A sum of squares for two coupled anharmonic coordinates

(a) A particle in two dimensions has H = −∇² + V with V = 9x⁴ + 2x³y + 9x²y² + y⁴/4 + x²/4 (ħ²/2m = 1). E₀ is its lowest energy. Enclose E₀ between a sum of squares and a Gaussian.
(b) As in (a), with V = 9x⁴ + 2x³y + 9x²y² + 2y⁴ + x²/4.
(c) As in (a), with V = 9x⁴ + 2x³y + 9x²y² + 9y⁴ + x²/4.

Bounds are rounded outwards (lower ones down, upper ones up). Gaps and percentages come from the rounded numbers as printed.

(a) For any real vector field W, H = ΣAᵢ†Aᵢ + U with Aᵢ = ∂ᵢ + Wᵢ and U = V + div W − |W|². So E₀ ≥ min U.

W = (x, y) has div W = 2 and |W|² = x² + y², so
  U = 9x⁴ + 2x³y + 9x²y² + y⁴/4 − 3x²/4 − y² + 2
    = 9(x² + xy/9 + y²/18 − 7/72)² + (2/9)(−xy/4 + y² − 65/32)² + (63/8)(xy − 1/504)² + x² + 503/504
and E₀ ≥ 503/504 > 0.99.

W = (5x/2, y) has div W = 7/2 and |W|² = 25x²/4 + y², so
  U = 9x⁴ + 2x³y + 9x²y² + y⁴/4 − 6x² − y² + 7/2
    = 9(x² + xy/9 + 5y²/36 − 1/3)² + (11/144)(−20xy/11 + y² − 12/11)² + (135/22)(xy + 4/135)² + 649/270
and E₀ ≥ 649/270 > 2.40.

Upper bound. Let ψ² be Gaussian with covariance C = [[α, κ], [κ, β]] and mean 0, so that its kinetic energy is tr C⁻¹/4. Here ⟨V⟩ = 27α² + 6ακ + 9αβ + 18κ² + 3β²/4 + α/4. With α = 1/6, β = 1/3 and κ = 0, E₀ ≤ (3/2 + 3/4) + (3/4 + 1/2 + 1/12 + 1/24) = 29/8 < 3.63.

So 2.40 ≤ E₀ ≤ 3.63, a gap of 35% of the zero-point energy. Numerically (uncertified) E₀ ≈ 3.523. On the same scale the lower bounds 0.99 and 2.40 miss it by 72% and 32%, and the upper by 3.0%.

(b) W = (3x/2, 3y/2) has div W = 3 and |W|² = 9x²/4 + 9y²/4, so
  U = 9x⁴ + 2x³y + 9x²y² + 2y⁴ − 2x² − 9y²/4 + 3
    = 9(x² + xy/9 + 5y²/18 − 1/6)² + (47/36)(−10xy/47 + y² − 51/94)² + (180/47)(xy + 1/240)² + x² + 757/320
and E₀ ≥ 757/320 > 2.36.

W = (7x/3, 5y/3) has div W = 4 and |W|² = 49x²/9 + 25y²/9, so
  U = 9x⁴ + 2x³y + 9x²y² + 2y⁴ − 187x²/36 − 25y²/9 + 4
    = 9(x² + xy/9 + 5y²/12 − 205/648)² + (7/16)(−20xy/21 + y² − 25/54)² + (125/126)(xy + 28/225)² + x²/2 + 1211/405
and E₀ ≥ 1211/405 > 2.99.

W = (5x/2, 7y/4) has div W = 17/4 and |W|² = 25x²/4 + 49y²/16, so
  U = 9x⁴ + 2x³y + 9x²y² + 2y⁴ − 6x² − 49y²/16 + 17/4
    = 9(x² + xy/9 + 7y²/18 − 1/3)² + (23/36)(−14xy/23 + y² − 105/184)² + (38/23)(xy + 41/608)² + 29519/9728
and E₀ ≥ 29519/9728 > 3.03.

Upper bound. Here ⟨V⟩ = 27α² + 6ακ + 9αβ + 18κ² + 6β² + α/4. With α = 1/6, β = 1/4 and κ = −1/150, E₀ ≤ (5625/3746 + 1875/1873) + (3/4 − 1/150 + 1879/5000 + 3/8 + 1/24) < 4.04.

So 3.03 ≤ E₀ ≤ 4.04, a gap of 26% of the zero-point energy. Numerically (uncertified) E₀ ≈ 3.960. On the same scale the lower bounds 2.36, 2.99 and 3.03 miss it by 40%, 24% and 23%, and the upper by 2.0%.

(c) W = (5x/2, 5y/2) has div W = 5 and |W|² = 25x²/4 + 25y²/4, so
  U = 9x⁴ + 2x³y + 9x²y² + 9y⁴ − 6x² − 25y²/4 + 5
    = 9(x² + xy/9 + 4y²/9 − 1/3)² + (65/9)(−4xy/65 + y² − 129/520)² + (56/65)(xy + 29/112)² + 1567/448
and E₀ ≥ 1567/448 > 3.49.

Upper bound. Here ⟨V⟩ = 27α² + 6ακ + 9αβ + 18κ² + 27β² + α/4. With α = 1/6, β = 1/6 and κ = 0, E₀ ≤ (3/2 + 3/2) + (3/4 + 1/4 + 3/4 + 1/24) = 115/24 < 4.80.

So 3.49 ≤ E₀ ≤ 4.80, a gap of 28% of the zero-point energy. Numerically (uncertified) E₀ ≈ 4.700. On the same scale the lower bound misses it by 26%, and the upper by 2.1%.